Gap of a frustration-free condensate with 3 modes

N bosons with annihilators a, b, c have the Hamiltonian H/N, where H = B₁†B₁ + B₂†B₂ + B₃†B₃ + B₄†B₄ + B₅†B₅ and
B₁ = a² − c²
B₂ = ab − 2b²
B₃ = ab − bc
B₄ = 2ab − c²
B₅ = 2bc − c²
Bound the least nonzero level Δ as N → ∞.

All bounds are rounded outwards (lower ones down, upper ones up). The percentage width comes from the printed bounds.

H is a sum of positive terms hᵢⱼ, one for each pair of particles. On monomials in the creation operators it acts by differentiation, and is an integer matrix. Two particles: H = [[2,0,0,0,−2], [0,6,−4,−1,−4], [0,−2,8,0,0], [0,−1,0,5,−4], [−2,−2,0,−2,6]] on a²,ab,b²,bc,c²; and H = 0 on any other pair. So a pair term has norm at most 10.829.

Upper bounds. A condensate φ on which every B vanishes has zero energy. Move one boson to an eigenvector of the weighted sum of ∇B∇Bᵀ/|φ|². That state is an eigenstate of H/N up to an error of order 1/√N, so each nonzero eigenvalue x is at least Δ. For example, by amplitudes a:b:c,
2:1:2 has [[22,6,−25], [6,36,−24], [−25,−24,37]]/9, x(9x² − 95x + 189) = 0, so Δ ≤ (95 − √2221)/18 ≤ 2.6596.

Lower bounds. H² sums products of pair terms that coincide (≥ 0), share one particle (T) or are disjoint (R ≥ 0). If T + tR ≥ κH for n particles and some fixed t, averaging over the n-subsets of N particles gives T + tR(n − 3)/(N − 3) ≥ κH(N − 2)/(n − 2). For large N the left side is at most H², so Δ ≥ κ/(n − 2). For n = 3, κ is the least generalized eigenvalue away from the zero mode. On the class of connected states on which H acts:
a³,a²b,a²c,ab²,abc,ac²,b³,b²c,bc²,c³: H = [[6,0,0,0,0,−2,0,0,0,0], [0,14,0,−4,−1,−4,0,0,−2,0], [0,0,2,0,0,0,0,0,0,−6], [0,−4,0,20,0,0,−12,−2,−4,0], [0,−2,0,0,11,−4,0,−4,−2,−12], [−6,−4,0,0,−2,6,0,0,0,0], [0,0,0,−4,0,0,24,0,0,0], [0,0,0,−2,−2,0,0,18,−4,0], [0,−2,0,−4,−1,0,0,−4,16,−12], [0,0,−2,0,−2,0,0,0,−4,18]], T = [[24,0,0,0,0,−8,0,0,0,0], [0,120,0,−80,−12,−32,48,12,−26,36], [0,0,8,0,8,0,0,0,16,−72], [0,−80,0,306,10,8,−360,−54,−84,48], [0,−24,16,20,78,−20,0,−52,20,−192], [−24,−32,0,8,−10,16,0,8,12,24], [0,16,0,−120,0,0,408,4,8,0], [0,12,0,−54,−26,8,12,212,−88,48], [0,−26,16,−84,10,12,24,−88,218,−276], [0,12,−24,16,−32,8,0,16,−92,240]], κ = −3.831
That proves nothing.

Lower bounds on Δ as n grows. Knabe's version uses only the n-particle gap ε and the pair term's norm, and the other columns are κ/(n − 2):
n | largest matrix | gap ε of H ≥ | Knabe (ε − 10.829)/(n − 2) | t = 0 | t = 1 | t = 100 | seconds
3 | 10 | 1.377 | none | fails (≈ −3.8) | fails (≈ −3.8) | fails (≈ −3.8) | 0.01
4 | 15 | 3.342 | none | fails (≈ −1.7) | fails (≈ −0.72) | 1.94 | 0.02
5 | 21 | 5.898 | none | fails (≈ −0.77) | 0.465 | 2.644 | 0.02
7 | 36 | 12.93 | 0.4202 | 0.0444 | 1.73 | 2.6521 | 0.03
10 | 66 | 23.15 | 1.54 | 0.513 | 2.44 | 2.6553 | 0.04
15 | 136 | 36.43 | 1.96 | 0.819 | 2.51 | 2.6571 | 0.09
25 | 351 | 63.01 | 2.26 | 1.03 | 2.572 | 2.6582 | 0.7

So 2.6582 ≤ Δ ≤ 2.6596, a width of 0.053% of the upper bound. A worst state (uncertified) at n = 25, t = 100 has mean composition 44:13:43%, against 44:11:44% (100% in all before rounding) for the best condensate above.